Casimir bounds for Fe₁₅ as a centred cube with capped faces and no cube edges

Sites 1, 4, 6, 7, 15 are Fe²⁺ (s = 2); sites 2, 3, 5, 8…14 are Fe³⁺ (s = 5/2). H = Σ J Sᵢ·Sⱼ over 32 bonds (model values, cm⁻¹):
J = 20 on 2–10, 2–11, 2–13, 3–9, 3–12, 3–13, 5–9, 5–11, 5–14, 8–10, 8–12, 8–14
J = 10 on 1–9, 1–11, 1–13, 4–10, 4–12, 4–13, 6–10, 6–11, 6–14, 7–9, 7–12, 7–14
J = 6 on 2–15, 3–15, 5–15, 8–15
J = 2 on 1–15, 4–15, 6–15, 7–15
Bound E₀, the lowest of its 1.9×10¹¹ energies, by splitting H into solvable pieces.

Bounds, including those in the coupled state's steps, are rounded outwards (lower ones down, upper ones up). Gaps, the slack and its shares come from the printed numbers.

If H is a sum of pieces, E₀ is at least the sum of their lowest eigenvalues. S(A) sums the spins on the sites A, so S(A)² = Σ s(s+1) + 2Σ Sᵢ·Sⱼ. Two such spins of sizes a and b, coupled to c (written a ⊗ b → c), have S(A)·S(B) = [c(c+1) − a(a+1) − b(b+1)]/2. Images are under the 24 symmetries generated by (3 5)(4 6)(11 13)(12 14), (2 3)(6 7)(9 11)(10 12) and (1 4)(2 3)(5 8)(6 7)(9 10)(11 12).

Minimizing each bond, E₀ ≥ −12×10×2×(5/2 + 1) − 4×2×2×(2 + 1) − 12×20×(5/2)×(5/2 + 1) − 4×6×2×(5/2 + 1) = −3156. That would need S₁₅·S(1…8) = −4×6 − 4×7 = −52, below its minimum −38.

A star is a site with some of its neighbours. A linear program shares the couplings among stars:
  6 S₂·S(10,11,13,15) ≥ −6×(5/2)×(19/2 + 1) = −157.5; likewise S₃·S(9,12,13,15), S₅·S(9,11,14,15) and S₈·S(10,12,14,15)
  10 S₉·S(1,3,5,7) ≥ −10×(5/2)×(9 + 1) = −250 [6 images]
  2 S₁₅·S(1,4,6,7) ≥ −2×2×(8 + 1) = −36
  4 S₂·S(10,11,13) ≥ −4×(5/2)×(15/2 + 1) = −85; likewise S₃·S(9,12,13), S₅·S(9,11,14) and S₈·S(10,12,14)
Pairs in several pieces get their full J: 10 + 6 + 4 = 20 on 2–10 (and pairs equivalent by symmetry). So E₀ ≥ −4×157.5 − 6×250 − 36 − 4×85 = −2506. Bicliques such as S(9,15)·S(1,3,5,7) gain nothing.

Any state's mean energy bounds E₀ from above. A collinear state with 9…15 down satisfies every bond and gives −12×125 − 12×50 − 4×30 − 4×8 = −2252. In a coupled state Sᵢ acts as gᵢS(A) (projection theorem), with g = 1 at first. Joining A to B adds the energy K times the product S(A)·S(B), where K = Σ J gᵢgⱼ over the bonds between them:
  Align S(3,4,7,8) to 9: g = 2/9 for s = 2 and 5/18 for s = 5/2.
  Align S(5,6) to 9/2: g = 4/9 for s = 2 and 5/9 for s = 5/2.
  Align S(11,15) to 9/2: g = 4/9 for s = 2 and 5/9 for s = 5/2.
  S(3,4,7,8) with S₁₂, 9 ⊗ 5/2 → 13/2: product (48.75 − 90 − 8.75)/2 = −25, K = 2×20×(5/18) + 2×10×(2/9) = 140/9, energy −3500/9; g scales by (90 − 25)/48.75 = 4/3 and −1/3.
  S(3,4,7,8,12) with S(5,6), 13/2 ⊗ 9/2 → 11: product (132 − 48.75 − 24.75)/2 = 29.25, K = 0, energy 0; g scales by (48.75 + 29.25)/132 = 13/22 and 9/22.
  S(3…8,12) with S₁₄, 11 ⊗ 5/2 → 17/2: product (80.75 − 132 − 8.75)/2 = −30, K = 20×(5/22) + 10×(2/11) + 10×(52/297) + 20×(65/297) = 3710/297, energy −37100/99; g scales by (132 − 30)/80.75 = 24/19 and −5/19.
  S₁ with S(3…8,12,14), 2 ⊗ 17/2 → 21/2: product (120.75 − 6 − 80.75)/2 = 17, K = 0, energy 0; g scales by (6 + 17)/120.75 = 4/21 and 17/21.
  S(1,3…8,12,14) with S₉, 21/2 ⊗ 5/2 → 8: product (72 − 120.75 − 8.75)/2 = −28.75, K = 10×(4/21) + 20×(8840/39501) + 20×(340/1463) + 10×(7072/39501) > 12.8189, energy < −368.54; g scales by (120.75 − 28.75)/72 = 23/18 and −5/18.
  S(1,3…9,12,14) with S₂, 8 ⊗ 5/2 → 21/2: product (120.75 − 72 − 8.75)/2 = 20, K = 0, energy 0; g scales by (72 + 20)/120.75 = 16/21 and 5/21.
  S(1…9,12,14) with S₁₃, 21/2 ⊗ 5/2 → 8: product (72 − 120.75 − 8.75)/2 = −28.75, K = 10×(736/3969) + 20×(5/21) + 20×(1626560/7465689) + 10×(1301248/7465689) > 12.7166, energy < −365.60; g scales by (120.75 − 28.75)/72 = 23/18 and −5/18.
  S(1…9,12,13,14) with S(11,15), 8 ⊗ 9/2 → 7/2: product (15.75 − 72 − 24.75)/2 = −40.5, K > 13.0729, energy < −529.45; g scales by (72 − 40.5)/15.75 = 2 and −1.
  S(1…9,11…15) with S₁₀, 7/2 ⊗ 5/2 → 1: product (2 − 15.75 − 8.75)/2 = −11.25, K = 20×(115/189) + 10×(29928704/67191201) + 10×(1151104/2488563) + 20×(37410880/67191201) > 32.3847, energy < −364.32.
So E₀ ≤ −3500/9 − 37100/99 − 368.54 − 365.60 − 529.45 − 364.32 < −2391.5, with S = 1.

method | certified E₀ | relative gap to −2448.8
32 bonds | ≥ −3156.0 | 29%
+ 401 stars | ≥ −2506.0 | 2.3%
+ 90 bicliques | ≥ −2506.0 | 2.3%
+ mixtures of S(A)², S(B)², S(A)·S(B) on pairs, ≤ 6 connected sites, stars or bicliques (0.2 s) | ≥ −2506.0 | 2.3%
SDP, ⟨O†O⟩ ≥ 0 for O linear in the spins (13 moments, <0.1 s) | ≥ −3191.4 | 30%
SDP, O quadratic (351 moments, 0.4 s) | ≥ −2451.6 | 0.11%
collinear | ≤ −2252.0 | 8.0%
coupled | ≤ −2391.5 | 2.3%
matrix-product state (80 multiplets kept, S = 1, 7 s) | ≤ −2448.8 | 0

Uncertified ⟨Sᵢ·Sⱼ⟩, averaged over images, in the matrix-product state (coupled state in brackets): −5.39 (−5.29) on 1–9, −4.19 (−4.11) on 1–15, −6.85 (−6.66) on 2–10, −5.16 (−5.18) on 2–15. The last split's slack, −2448.8 + 2506 = 57.2, divides among its pieces by how far their means in that state (from unrounded correlations) exceed their minima:
piece | mean | minimum | share with images
10 S₉·S(1,3,5,7) | −244.85 | −250 | 54%
6 S₂·S(10,11,13,15) | −154.3 | −157.5 | 22%
4 S₂·S(10,11,13) | −82.24 | −85 | 19%
2 S₁₅·S(1,4,6,7) | −33.6 | −36 | 4%
Rounding makes the shares total 99%.